Magnetization steps of spins 1/2 on a square trapezohedron

All 10 sites have spin s = 1/2. H = Σ J Sᵢ·Sⱼ over 16 bonds:
J = 1 on 1–2, 1–8, 1–9, 2–3, 2–10, 3–4, 3–9, 4–5, 4–10, 5–6, 5–9, 6–7, 6–10, 7–8, 7–9, 8–10
Bound the lowest energy E(S) of each total spin. With M the total Sᶻ, which M are provably the ground state's in H − hM?

Bounds on E(S) are rounded outwards (lower ones down, upper ones up), and the largest ε is rounded up. Gaps, steps and percentages come from the printed numbers.

The polarized state has E(5) = 16×0.25 = 4. A magnon Σ uᵢS⁻ᵢ lowers this by ε if εuᵢ = Σⱼ J sⱼ(uᵢ − uⱼ). Here Σⱼ J sⱼ is 1.5 on {1…8} and 2 on {9,10}, which leads to ε(ε − 3/2)²(ε − 5/2)(ε² − 3ε + 7/4)²(ε² − (9/2)ε + 4) = 0. The largest ε is the top root of ε² − (9/2)ε + 4, just under 3.2808. Magnons are bosons whose hard cores and SᶻSᶻ repulsion (J > 0) only raise the energy, so E(5 − k) ≥ 4 − 3.2808k, and ε is the saturation field.

For S = 3, split H − (10/3)M into solvable pieces and their symmetry images, whose minima add up to a lower bound. S(A) sums the spins on the sites A, and a ⊗ b → c gives the sizes of two spins and of their sum. M′ is a piece's own M:
  (2/3) S₁·S₂ − (2/3)M′ is least at 1/2 ⊗ 1/2 → 0: (2/3)×(−3/4) − (2/3)×0 = −1/2; likewise S₁·S₈, S₂·S₃, S₃·S₄, S₄·S₅, S₅·S₆, S₆·S₇ and S₇·S₈
  (1/3) S₉·S(1,3) − (1/2)M′ is least at 1/2 ⊗ 1 → 1/2: (1/3)×(−1) − (1/2)×(1/2) = −7/12 [8 images]
  (1/6) S(1,3)·S(2,9) − (1/3)M′ is least at 1 ⊗ 1 → 1: (1/6)×(−1) − (1/3)×1 = −1/2 [8 images]
Bonds in several pieces get their full J: 2/3 + 2×1/6 = 1 on 1–2; 2×1/3 + 2×1/6 = 1 on 1–9 (and bonds equivalent by symmetry). The pieces' fields total 2×2/3 + 2×1/2 + 3×1/3 = 10/3 on 1…8; 4×1/2 + 4×1/3 = 10/3 on 9, 10. The sum is −8×1/2 − 8×7/12 − 8×1/2 = −38/3, so at M = S, E(S) ≥ −38/3 + (10/3)S.

A moment bound minimizes ⟨H⟩ requiring only ⟨O†O⟩ ≥ 0 for spin polynomials O of a given degree (at degree 3, scalars and vectors on connected sites), and that S² acts as S(S+1) in the moments used. From degree 2 it also uses two facts about a sector's lowest state: ⟨[H, Sᵢ·Sⱼ×Sₖ]⟩ = 0, and ⟨[O, [H, O]]⟩ ≥ 0 for O = Σ c Sᵢ·Sⱼ. At S = 3 the sizes are 7 (<0.1 s), 63 (<0.1 s) and 229 (0.1 s) moments. Certified bounds on E(S), with the pieces retuned for each S:
S | multiplets | magnons ≥ | pieces ≥ | degree 1 ≥ | degree 2 ≥ | degree 3 ≥ | trial ≤
4 | 9 | 0.719 | 0.666 | −5.770 | 0.719 | 0.719 | 0.720
3 | 35 | −2.562 | −2.667 | −8.281 | −2.096 | −2.062 | −2.060
2 | 75 | −5.843 | −5.000 | −10.148 | −4.131 | −4.096 | −4.077
1 | 90 | −9.124 | −6.500 | −11.384 | −5.495 | −5.471 | −5.452
0 | 42 | −12.404 | −6.500 | −12.001 | −6.168 | −6.155 | −6.154

Relative to the spectrum's width, about 4 + 6.154 = 10.154, the worst gaps to the trial energies are 62% for magnons (at S = 0), 10% for pieces (at S = 1), 64% for degree 1 (at S = 4), 0.53% for degree 2 (at S = 2) and 0.19% for degree 3 (at S = 1).

M = S is lowest wherever its trial energy − hS is below the lower bound − hS′ of every other spin S′. That proves these steps below saturation:
  M = 0 between h = 0 and −5.471 + 6.154 = 0.683
  M = 1 between h = −5.452 + 6.155 = 0.703 and −4.096 + 5.452 = 1.356
  M = 2 between h = −4.077 + 5.471 = 1.394 and −2.062 + 4.077 = 2.015
  M = 3 between h = −2.06 + 4.096 = 2.036 and 0.719 + 2.06 = 2.779
  M = 4 between h = 0.72 + 2.062 = 2.782 and 4 − 0.72 = 3.28
The widest of these, at 3/5 of the full M, spans 23% of the saturation field. The graph is bipartite, so Lieb–Mattis gives S = 0 at h = 0 without any numerics.